A ferromagnet with one antiferromagnetic bond on a graph of six sites and nine bonds

For spins ½, Dᵢⱼ = 1/4 − Sᵢ·Sⱼ projects a pair on its singlet. Up to which K is the polarized state, of energy 0, a ground state?
  (a) H = D₁₂ + 2D₁₃ + D₁₄ + D₂₅ + 2D₃₄ + D₃₆ + 2D₄₆ + 2D₅₆ − K·D₄₅
  (b) H = 3D₁₂ + D₁₃ + D₁₄ + 3D₂₅ + 3D₃₄ + D₃₆ + D₄₅ + D₅₆ − K·D₄₆
  (c) H = 3D₁₂ + D₁₃ + D₁₄ + D₃₄ + D₃₆ + D₄₅ + D₄₆ + D₅₆ − K·D₂₅
  (d) H = 4D₁₂ + D₁₃ + D₁₄ + 4D₂₅ + D₃₄ + 4D₃₆ + D₄₅ + D₄₆ − K·D₅₆

Bounds are rounded outwards (lower ones down, upper ones up).

(a) By the octopus inequality of Caputo, Liggett and Richthammer, a star of positive couplings obeys Σᵢ JᵢDₖᵢ ≥ Σ JᵢJⱼDᵢⱼ/ΣJ, summed over the pairs of its ends, just as a star of conductances equals a mesh. Remove sites 2, 1, 3 and 6 in turn:
  D₁₂ + D₂₅ ≥ (1/2)D₁₅
  2D₁₃ + D₁₄ + (1/2)D₁₅ ≥ (4/7)D₃₄ + (2/7)D₃₅ + (1/7)D₄₅, making (18/7)D₃₄
  (18/7)D₃₄ + (2/7)D₃₅ + D₃₆ ≥ (4/21)D₄₅ + (2/3)D₄₆ + (2/27)D₅₆, making (1/3)D₄₅, (8/3)D₄₆ and (56/27)D₅₆
  (8/3)D₄₆ + (56/27)D₅₆ ≥ (7/6)D₄₅, making (3/2)D₄₅
So H ≥ (3/2 − K)D₄₅, whatever the number of flipped spins.

One flipped spin with amplitudes cᵢ has 2⟨ψ|Dᵢⱼ|ψ⟩ = (cᵢ − cⱼ)². Take the network's voltages, in reverse order: c₄ = 16, c₅ = 0,
  c₆ = (9c₄ + 7c₅)/16 = 9
  c₃ = (18c₄ + 7c₆ + 2c₅)/27 = 13
  c₁ = (4c₃ + 2c₄ + c₅)/7 = 12
  c₂ = (c₁ + c₅)/2 = 6
Then 2⟨ψ|H|ψ⟩ = 6² + 2·1² + 4² + 6² + 2·3² + 4² + 2·7² + 2·9² − 16²K = 384 − 256K. The threshold is exactly K = 3/2 = 1.5.

Subtracting the mean of c leaves this unchanged, and makes the squared norm 686 − 56²/6 = 490/3. At K = 2, then, the ground-state energy is at least 3/2 − 2 = −1/2 = −0.5 and at most (384 − 512)/(2·(490/3)) = −96/245 ≤ −0.3918. Numerically (uncertified) it is −0.409.

(b) Remove sites 2, 1, 3 and 5 in turn:
  3D₁₂ + 3D₂₅ ≥ (3/2)D₁₅
  D₁₃ + D₁₄ + (3/2)D₁₅ ≥ (2/7)D₃₄ + (3/7)D₃₅ + (3/7)D₄₅, making (23/7)D₃₄ and (10/7)D₄₅
  (23/7)D₃₄ + (3/7)D₃₅ + D₃₆ ≥ (23/77)D₄₅ + (23/33)D₄₆ + (1/11)D₅₆, making (19/11)D₄₅ and (12/11)D₅₆
  (19/11)D₄₅ + (12/11)D₅₆ ≥ (228/341)D₄₆, making (127/93)D₄₆
So H ≥ (127/93 − K)D₄₆.

The voltages are c₄ = 93, c₆ = 0,
  c₅ = (19c₄ + 12c₆)/31 = 57
  c₃ = (23c₄ + 7c₆ + 3c₅)/33 = 70
  c₁ = (2c₃ + 2c₄ + 3c₅)/7 = 71
  c₂ = (c₁ + c₅)/2 = 64
Then 2⟨ψ|H|ψ⟩ = 3·7² + 1² + 22² + 3·7² + 3·23² + 70² + 36² + 57² − 93²K = 11811 − 8649K. The threshold is exactly K = 127/93 ≈ 1.3656.

The squared norm becomes 25935 − 355²/6 = 29585/6. At K = 2, then, the ground-state energy is at least 127/93 − 2 = −59/93 ≥ −0.6345 and at most (11811 − 17298)/(2·(29585/6)) ≤ −0.5563. Numerically it is −0.570.

(c) Remove sites 1, 3, 4 and 6 in turn:
  3D₁₂ + D₁₃ + D₁₄ ≥ (3/5)D₂₃ + (3/5)D₂₄ + (1/5)D₃₄, making (6/5)D₃₄
  (3/5)D₂₃ + (6/5)D₃₄ + D₃₆ ≥ (9/35)D₂₄ + (3/14)D₂₆ + (3/7)D₄₆, making (6/7)D₂₄ and (10/7)D₄₆
  (6/7)D₂₄ + D₄₅ + (10/7)D₄₆ ≥ (6/23)D₂₅ + (60/161)D₂₆ + (10/23)D₅₆, making (27/46)D₂₆ and (33/23)D₅₆
  (27/46)D₂₆ + (33/23)D₅₆ ≥ (297/713)D₂₅, making (21/31)D₂₅
So H ≥ (21/31 − K)D₂₅.

The voltages are c₂ = 31, c₅ = 0,
  c₆ = (22c₅ + 9c₂)/31 = 9
  c₄ = (7c₅ + 10c₆ + 6c₂)/23 = 12
  c₃ = (6c₄ + 5c₆ + 3c₂)/14 = 15
  c₁ = (3c₂ + c₃ + c₄)/5 = 24
Then 2⟨ψ|H|ψ⟩ = 3·7² + 9² + 12² + 3² + 6² + 12² + 3² + 9² − 31²K = 651 − 961K. The threshold is exactly K = 21/31 ≈ 0.6774.

The squared norm becomes 1987 − 91²/6 = 3641/6. At K = 1, then, the ground-state energy is at least 21/31 − 1 = −10/31 ≥ −0.3226 and at most (651 − 961)/(2·(3641/6)) = −930/3641 ≤ −0.2554. Numerically it is −0.262.

(d) Remove sites 2, 1, 3 and 4 in turn:
  4D₁₂ + 4D₂₅ ≥ 2D₁₅
  D₁₃ + D₁₄ + 2D₁₅ ≥ (1/4)D₃₄ + (1/2)D₃₅ + (1/2)D₄₅, making (5/4)D₃₄ and (3/2)D₄₅
  (5/4)D₃₄ + (1/2)D₃₅ + 4D₃₆ ≥ (5/46)D₄₅ + (20/23)D₄₆ + (8/23)D₅₆, making (37/23)D₄₅ and (43/23)D₄₆
  (37/23)D₄₅ + (43/23)D₄₆ ≥ (1591/1840)D₅₆, making (97/80)D₅₆
So H ≥ (97/80 − K)D₅₆.

The voltages are c₅ = 160, c₆ = 0,
  c₄ = (37c₅ + 43c₆)/80 = 74
  c₃ = (5c₄ + 16c₆ + 2c₅)/23 = 30
  c₁ = (c₃ + c₄ + 2c₅)/4 = 106
  c₂ = (c₁ + c₅)/2 = 133
Then 2⟨ψ|H|ψ⟩ = 4·27² + 76² + 32² + 4·27² + 44² + 4·30² + 86² + 74² − 160²K = 31040 − 25600K. The threshold is exactly K = 97/80 = 1.2125.

The squared norm becomes 60901 − 503²/6 = 112397/6. At K = 2, then, the ground-state energy is at least 97/80 − 2 = −0.7875 and at most (31040 − 51200)/(2·(112397/6)) ≤ −0.5380. Numerically it is −0.571.